A correlation in the Ising model with couplings of both signs in a field on the cubic net of linked octahedra with two types of bond

The infinite cubic net of linked octahedra has sites A to F in each cell (x,y,z). With a bare letter meaning cell 0, the bonds of type 1 are the translates of A–B, A–C, A–D, A–E, B–C, B–D, B–F, C–E, C–F, D–E, D–F and E–F; those of type 2 are the translates of A–F(0,0,−1), B–E(0,−1,0) and C–D(−1,0,0). Each site has a spin + or −, and δᵢⱼ is 1 for equal spins and 0 otherwise, while uᵢ is 1 for + and 0 for −. The Boltzmann weight has a factor (3/4)^δᵢⱼ for each bond of type 1, (4/3)^δᵢⱼ for each bond of type 2 and (5/2)^uᵢ for each site. Up to a shift of the energy's zero, that is H = −ΣJσᵢσⱼ − hΣσᵢ with βJ₁ = −0.144, βJ₂ = 0.144 and βh = 0.458. Bound ⟨δᵢⱼ⟩ on sites B and E(0,−1,0), averaged over the lattice's symmetries, in any periodic Gibbs state.

Bounds are rounded outwards (lower ones down, upper ones up), and the gaps between them come from the printed numbers.

Averaging over lattice symmetries keeps a state Gibbs. In a Gibbs state any finite set of free sites has Boltzmann probabilities given its boundary (the Dobrushin–Lanford–Ruelle equations), but the boundary's distribution is unknown. So any quantity's average lies between its least and greatest conditional mean, and terms that average to zero by symmetry may be added to it first. The tables give these conditional means, with one boundary state for each distinct row of means, and in each ⟨X⟩ is the wanted average.

Let site 0 = A be free, with the boundary 1 = B, 2 = C, 3 = D, 4 = E, 5 = F(0,0,−1). Take X = δ₀₅, Y = u₀ and V = (u₁ + u₂ + u₃ + u₄ + u₅)/5. By symmetry ⟨Y⟩ = ⟨V⟩.
boundary | odds +:− | X | Y | V | X + (3/11)(Y − V) | X − (5/19)(Y − V)
+++++ | 135:128 | 135/263 | 135/263 | 1 | 0.381 | 0.641
++++− | 1215:2048 | 0.62764 | 0.37236 | 4/5 | 0.511 | 0.7402
+++−+ | 15:8 | 15/23 | 15/23 | 4/5 | 0.612 | 0.691
+++−− | 135:128 | 128/263 | 135/263 | 3/5 | 0.463 | 0.510
++−−+ | 10:3 | 10/13 | 10/13 | 3/5 | 0.815 | 0.725
++−−− | 15:8 | 8/23 | 15/23 | 2/5 | 0.417 | 0.281
+−−−+ | 160:27 | 160/187 | 160/187 | 2/5 | 0.980 | 0.736
+−−−− | 10:3 | 3/13 | 10/13 | 1/5 | 0.386 | 0.081
−−−−+ | 2560:243 | 0.9133 | 0.9133 | 1/5 | 1.108 | 0.726
−−−−− | 160:27 | 27/187 | 160/187 | 0 | 777/2057 | −0.081
X + (3/11)(Y − V) is least at −−−−−, so ⟨X⟩ ≥ 777/2057. X − (5/19)(Y − V) is greatest at ++++−, so ⟨X⟩ ≤ 0.7402.

Let sites 0 = F(0,0,−1) and 1 = A be free, with the boundary 2 = B(0,0,−1), 3 = C(0,0,−1), 4 = D(0,0,−1), 5 = E(0,0,−1), 6 = B, 7 = C, 8 = D, 9 = E. Take X = δ₀₁, Y = (u₀ + u₁)/2 and V = (u₂ + u₃ + u₄ + u₅ + u₆ + u₇ + u₈ + u₉)/8. By symmetry ⟨Y⟩ = ⟨V⟩.
boundary | X | Y | V | X + (1/14)(Y − V) | X − (2/11)(Y − V)
++++++++ | 0.578 | 0.433 | 1 | 0.538 | 0.6811
+++++++− | 0.562 | 0.515 | 7/8 | 0.536 | 0.627
++++++−− | 0.54676 | 0.58975 | 3/4 | 0.5353 | 0.576
+++++−−− | 0.535 | 0.649 | 5/8 | 0.537 | 0.531
++++−−−− | 0.5265 | 0.6906 | 1/2 | 0.540 | 0.492
+++−+++− | 0.585 | 0.596 | 3/4 | 0.574 | 0.613
+++−++−− | 578/953 | 0.669 | 5/8 | 0.610 | 0.599
+++−+−−− | 0.623 | 0.726 | 1/2 | 0.639 | 0.582
+++−−−−− | 0.634 | 0.765 | 3/8 | 0.662 | 0.563
++−−++−− | 29/44 | 65/88 | 1/2 | 0.676 | 0.616
++−−+−−− | 0.699 | 0.792 | 3/8 | 0.729 | 0.623
++−−−−−− | 0.727 | 0.828 | 1/4 | 0.768 | 0.622
+−−−+−−− | 0.757 | 0.842 | 1/4 | 0.799 | 0.649
+−−−−−−− | 0.796 | 0.876 | 1/8 | 0.850 | 0.659
−−−−−−−− | 0.84257 | 0.90800 | 0 | 0.907 | 0.677
X + (1/14)(Y − V) is least at ++++++−−, so ⟨X⟩ ≥ 0.5353. X − (2/11)(Y − V) is greatest at ++++++++, so ⟨X⟩ ≤ 0.6811.

Using every such identity gives a linear program for the boundary states' probabilities. Each row below adds one set of free sites, which replaces any that it contains. Gaps are relative to |⟨δᵢⱼ⟩ − 1/2|, the distance from random states, which is 0.105 at the last row's midpoint.
region added | unknowns | ⟨δᵢⱼ⟩ ≥ | ⟨δᵢⱼ⟩ ≤ | gap | time
each single site | 12 | 0.499 | 0.727 | 217% | 0.01 s
A, B | 30 | 0.582 | 0.631 | 47% | 0.01 s
F(0,0,−1), A | 64 | 0.583 | 0.631 | 46% | 0.02 s
A, B, C | 54 | 0.586 | 0.631 | 43% | 0.02 s
A, B, E | 90 | 0.589 | 0.620 | 30% | 0.05 s
A, B, E, F | 72 | 0.589 | 0.620 | 30% | 0.04 s
A, B, C, D, E | 58 | 0.589 | 0.620 | 30% | 0.03 s
A, B, C, D, E, F | 44 | 0.589 | 0.620 | 30% | 0.03 s
A, B, C, D, E, F, A(0,0,1) | 110 | 0.6027 | 0.6076 | 4.7% | 0.2 s
A, B, E, F, A(0,0,1), B(0,0,1), E(0,0,1), F(0,0,1) | 326 | 0.6034 | 0.6072 | 3.6% | 3 s

In row 8, the range is [0.526, 0.843] from one region and its own symmetries alone, [0.570, 0.637] with identities between single sites and [0.584, 0.620] with those between pairs. With the weight (3/4)^(δᵢⱼ) changed to w^(δᵢⱼ), row 8 gives [0.532, 0.628] at w = 2/5, [0.554, 0.618] at w = 3/5, [0.611, 0.627] at w = 5/6 and [0.632, 0.637] at w = 10/11.